Two-electron density-matrix bounds for doublet FeB, (11e, 10o)

The bond length is set to 1.68 Å. H is the Coulomb Hamiltonian of 11 electrons in the 10 natural orbitals of a ²A₂ CASSCF/cc-pVDZ solution, with 10 inner orbitals (6 a₁, 2 b₁, 2 b₂) kept full. This finite model is defined by its integrals in double precision, and its lower bounds say nothing about the continuum.

Orbitals (C2v labels; main atomic weights):
1 (a₁): σ; B 2s 78%, Fe 4s 13%
2 (a₁): σ on Fe; Fe 3d 77%, Fe 4s 11%
3 (b₁), 4 (b₂): π; Fe 3d 76%, B 2p 23%
5 (a₁): σ; Fe 4s 48%, B 2p 32%
6 (a₁), 7 (a₂): Fe 3dδ
8 (b₁), 9 (b₂): π*; B 2p 71%, Fe 3d 23%
10 (a₁): σ*; B 2p 51%, Fe 4s 25%

The determinant Φ with occupations |2222120000⟩ and unpaired spins up lies at −1286.7009 hartree. E is H's lowest doublet eigenvalue, in millihartree (mEh) from there, and −E will be called the correlation energy. How closely does each positivity condition bound E, and what does it forbid?

Energy bounds are rounded outwards (lower ones down, upper ones up). The gaps and percentages that follow come from the printed numbers.

⟨H⟩ is linear in the one- and two-electron density matrices (the moments), so its minimum under conditions that every state obeys is a lower bound, here certified in interval arithmetic. The minimizing moments are called the optimum. With annihilators a, occupations n = a†a and their total N, ⟨B†B⟩ ≥ 0 for any linear combination B of monomials aa (D), a†a† (Q) or a†a (G). For aaa (T1) or a†aa (T2), the three-electron terms cancel in ⟨B†B + BB†⟩ ≥ 0. T2′ is ⟨B†B + CC†⟩ ≥ 0, where C is of type a†aa and B adds single annihilators to it. The moments are averaged over the doublet (Ψ's below, too), and obey the sum rules ⟨S²⟩ = 3/4 and ⟨X(N − 11)⟩ = 0 for X = 1 or a†a. So the 11 electrons form 35/2 singlet and 75/2 triplet pairs, and the 9 holes 12 and 24. The 755 distinct moments fill blocks of these sizes.
operators | A₁ | A₂ | B₁ | B₂
D, Q, spin 0 | 22 | 9 | 12 | 12
D, Q, spin 1 | 12 | 9 | 12 | 12
G, spin 0 | 34 | 18 | 24 | 24
G, spin 1 | 34 | 18 | 24 | 24
T1, spin 1/2 | 93 | 73 | 82 | 82
T1, spin 3/2 | 24 | 32 | 32 | 32
T2, spin 1/2 | 284 | 220 | 248 | 248
T2, spin 3/2 | 117 | 105 | 114 | 114

Full CI (6,884 ²A₂ functions) gives a state Ψ with the leading weights |2222111000⟩ 0.698, |2221111010⟩ 0.041, |2212111100⟩ 0.041, |2122111001⟩ 0.032, |2211111110⟩ 0.027, |2220111020⟩ 0.025 and occupations 1.967, 1.871, 1.809, 1.809, 1.005, 1.004, 1.004, 0.196, 0.196, 0.139. By symmetry Φ has no weight in it, so the correlation energy here includes a change of configuration. Another doublet lies only about 60 mEh higher, so an optimum may resemble a mixture of states more than Ψ. Ψ proves E ≤ −336.11 and is numerically exact, so a lower bound's gap to that is its own slack.

In the ladder, Pauli caps each spin orbital at one electron. An eigenvalue is the least value of a condition's mean square over B with coefficients of norm 1, and the last column has those below −10⁻⁵ of the next two conditions, at each optimum.
conditions | E ≥ | gap | gap over −E | seconds | eigenvalues
D | −9373 | 9036.89 | 2689% | 0.4 | Q −4.5, G −25
D+Pauli | −8239 | 7902.89 | 2351% | 0.5 | Q −1.0, G −7.8
DQ | −4583 | 4246.89 | 1264% | 0.7 | G −3.3, T1 −0.50
DG | −454.5 | 118.39 | 35% | 0.9 | Q −0.32, T1 −0.32
DQG | −417.2 | 81.09 | 24% | 1.0 | T1 −0.051, T2 −0.062
DQG+T1 | −394.5 | 58.39 | 17% | 2.5 | T2 −0.031, T2′ −0.052
DQG+T2 | −368.7 | 32.59 | 9.7% | 14 | T1 −0.0049, T2′ −0.027
DQG+T1+T2 | −368.5 | 32.39 | 9.6% | 13 | T2′ −0.027
DQG+T1+T2′ | −350.41 | 14.30 | 4.3% | 17 | –

D alone lets orbital 2 [σ on Fe] hold 4.49 electrons, and Pauli closes 13% of the D gap.

The D+Pauli optimum violates Q, for example on orbital 3 [π]. For B = a†₃↑a†₃↓, B†B = (1−n₃↑)(1−n₃↓) = 1 − n₃↑ − n₃↓ + n₃↑n₃↓ has the mean 0.039 in Ψ, but −0.893 in that optimum. In all, Q closes 46% of the D+Pauli gap. Imposing this inequality alone gives E ≥ −8231, or 0.2% of the gain from Q.

The DQ optimum violates G, for example on orbitals 7 [Fe 3dδ] and 10 [σ*]. For B = a†₇↑a₁₀↓, B†B = (1−n₇↑)n₁₀↓ = n₁₀↓ − n₇↑n₁₀↓ has the mean 0.028 in Ψ, but −0.567 in that optimum. In all, G closes 98% of the DQ gap. Imposing this inequality alone gains next to nothing. All of G on these 2 orbitals gains next to nothing.

The DG optimum violates Q, for example on orbital 7 [Fe 3dδ]. For B = a†₇↑a†₇↓, B†B = (1−n₇↑)(1−n₇↓) = 1 − n₇↑ − n₇↓ + n₇↑n₇↓ has the rounded mean 0.000 in Ψ, but −0.067 in that optimum. In all, Q closes 32% of the DG gap. Imposing this inequality alone gives E ≥ −452.0, or 6.7% of the gain from Q.

The DQG optimum violates T1, for example on orbitals 2 [σ on Fe], 5 [σ] and 10 [σ*]. For B = a₁₀↑a₅↑a₂↑ (braces are anticommutators), {B†, B} = n₂↑n₅↑n₁₀↑ + (1−n₂↑)(1−n₅↑)(1−n₁₀↑) = 1 − n₂↑ − n₅↑ − n₁₀↑ + n₂↑n₅↑ + n₂↑n₁₀↑ + n₅↑n₁₀↑ has the mean 0.010 in Ψ, but −0.020 in that optimum. In all, T1 closes 28% of the DQG gap. Imposing this inequality alone gives E ≥ −416.9, or 1.3% of the gain from T1. All of T1 on these 3 orbitals gives E ≥ −416.7, or 2.2% of that gain.

The DQG optimum violates T2, for example on orbitals 2 [σ on Fe], 5 [σ] and 10 [σ*]. Take B₁ = a†₅↓a₁₀↑a₅↑ and B₂ = a†₁₀↓a₁₀↑a₂↑.
rounded mean of | Ψ | DQG
{B₁†, B₁} = n₅↑(1−n₅↓)n₁₀↑ + (1−n₅↑)n₅↓(1−n₁₀↑) = n₅↓ − n₅↑n₅↓ + n₅↑n₁₀↑ − n₅↓n₁₀↑ | 0.491 | 0.428
{B₂†, B₂} = n₂↑n₁₀↑(1−n₁₀↓) + (1−n₂↑)(1−n₁₀↑)n₁₀↓ | 0.033 | 0.004
{B₁†, B₂} = −[n₁₀↑ + (1−n₁₀↑)]a†₅↑a†₁₀↓a₅↓a₂↑ = −a†₅↑a†₁₀↓a₅↓a₂↑ | 0.077 | 0.091
In the last column the cross term's size exceeds the Cauchy–Schwarz limit √(0.428×0.004) = 0.041. For B = B₁ − 4B₂, ⟨B†B + BB†⟩ = 0.428 + 16×0.004 − 8×0.091 = −0.236, against 0.403 in Ψ. In all, T2 closes 60% of the DQG gap. Imposing this 2×2 block alone gives E ≥ −416.7, or 1.0% of the gain from T2. All of T2 on these 3 orbitals gives E ≥ −416.3, or 1.9% of that gain.

The DQG+T1 optimum violates T2, for example on orbitals 7 [Fe 3dδ], 8, 9 [π*] and 10 [σ*]. Take B₁ = a†₉↓a₉↑a₇↑, B₂ = a†₈↓a₈↑a₇↑ and B₃ = a†₁₀↓a₁₀↑a₇↑.
rounded mean of | Ψ | DQG+T1
{B₁†, B₁} = n₇↑n₉↑(1−n₉↓) + (1−n₇↑)(1−n₉↑)n₉↓ = n₉↓ + n₇↑n₉↑ − n₇↑n₉↓ − n₉↑n₉↓ | 0.042 | 0.027
{B₂†, B₂} = n₇↑n₈↑(1−n₈↓) + (1−n₇↑)(1−n₈↑)n₈↓ | 0.042 | 0.027
{B₃†, B₃} = n₇↑n₁₀↑(1−n₁₀↓) + (1−n₇↑)(1−n₁₀↑)n₁₀↓ | 0.035 | 0.017
{B₁†, B₂} = [n₇↑ + (1−n₇↑)]a†₈↓a†₉↑a₉↓a₈↑ = a†₈↓a†₉↑a₉↓a₈↑ | −0.010 | −0.022
{B₁†, B₃} = [n₇↑ + (1−n₇↑)]a†₉↑a†₁₀↓a₁₀↑a₉↓ = a†₉↑a†₁₀↓a₁₀↑a₉↓ | −0.005 | −0.013
{B₂†, B₃} = [n₇↑ + (1−n₇↑)]a†₈↑a†₁₀↓a₁₀↑a₈↓ = a†₈↑a†₁₀↓a₁₀↑a₈↓ | −0.005 | −0.013
For B = B₁ + B₂ + B₃, the last column gives ⟨B†B + BB†⟩ = 0.027 + 0.027 + 0.017 − 2×0.022 − 2×0.013 − 2×0.013 = −0.025, against 0.079 in Ψ. In all, T2 closes 45% of the DQG+T1 gap. Imposing this 3×3 block alone gives E ≥ −394.3, or 0.8% of the gain from T2. All of T2 on these 4 orbitals gives E ≥ −394.3, or 0.8% of that gain.

T2′ closes 56% of the DQG+T1+T2 gap. Its eigenvalue −0.027 at that optimum belongs to B = 0.85 a₁₀↑ − 0.13 a₂↑ − 0.11 a†₅↓a₅↑a₁↓ + 0.10 a†₆↓a₆↑a₂↓ + 0.10 a†₇↓a₇↑a₂↓ + …

The optima's moments, here and above, are uncertified. In this selection, n with no arrow counts both spins, and S is an orbital's spin.
rounded mean of | Ψ | DQG+T1+T2′ | DQG+T1 | DQG | DQ
n₁ | 1.967 | 1.951 | 1.911 | 1.892 | 1.134
n₂ | 1.871 | 1.832 | 1.761 | 1.753 | 1.053
n₃, n₄ | 1.809 | 1.780 | 1.732 | 1.715 | 1.003
n₅ | 1.005 | 1.003 | 1.031 | 1.053 | 1.298
n₆, n₇ | 1.004 | 1.029 | 1.107 | 1.135 | 1.247
n₈, n₉ | 0.196 | 0.220 | 0.230 | 0.223 | 0.998
n₁₀ | 0.139 | 0.156 | 0.159 | 0.157 | 1.020
a†₈↑a†₈↓a₃↓a₃↑ | −0.166 | −0.172 | −0.200 | −0.202 | −0.407
a†₁₀↑a†₁₀↓a₂↓a₂↑ | −0.109 | −0.116 | −0.141 | −0.152 | −0.007
a†₁₀↑a†₁₀↓a₁↓a₁↑ | −0.049 | −0.052 | −0.083 | −0.108 | 0.000
S₅·S₇ | −0.450 | −0.417 | −0.289 | −0.307 | −0.111
S₆·S₇ | 0.248 | 0.232 | 0.178 | 0.159 | 0.000

So −350.41 ≤ E ≤ −336.11.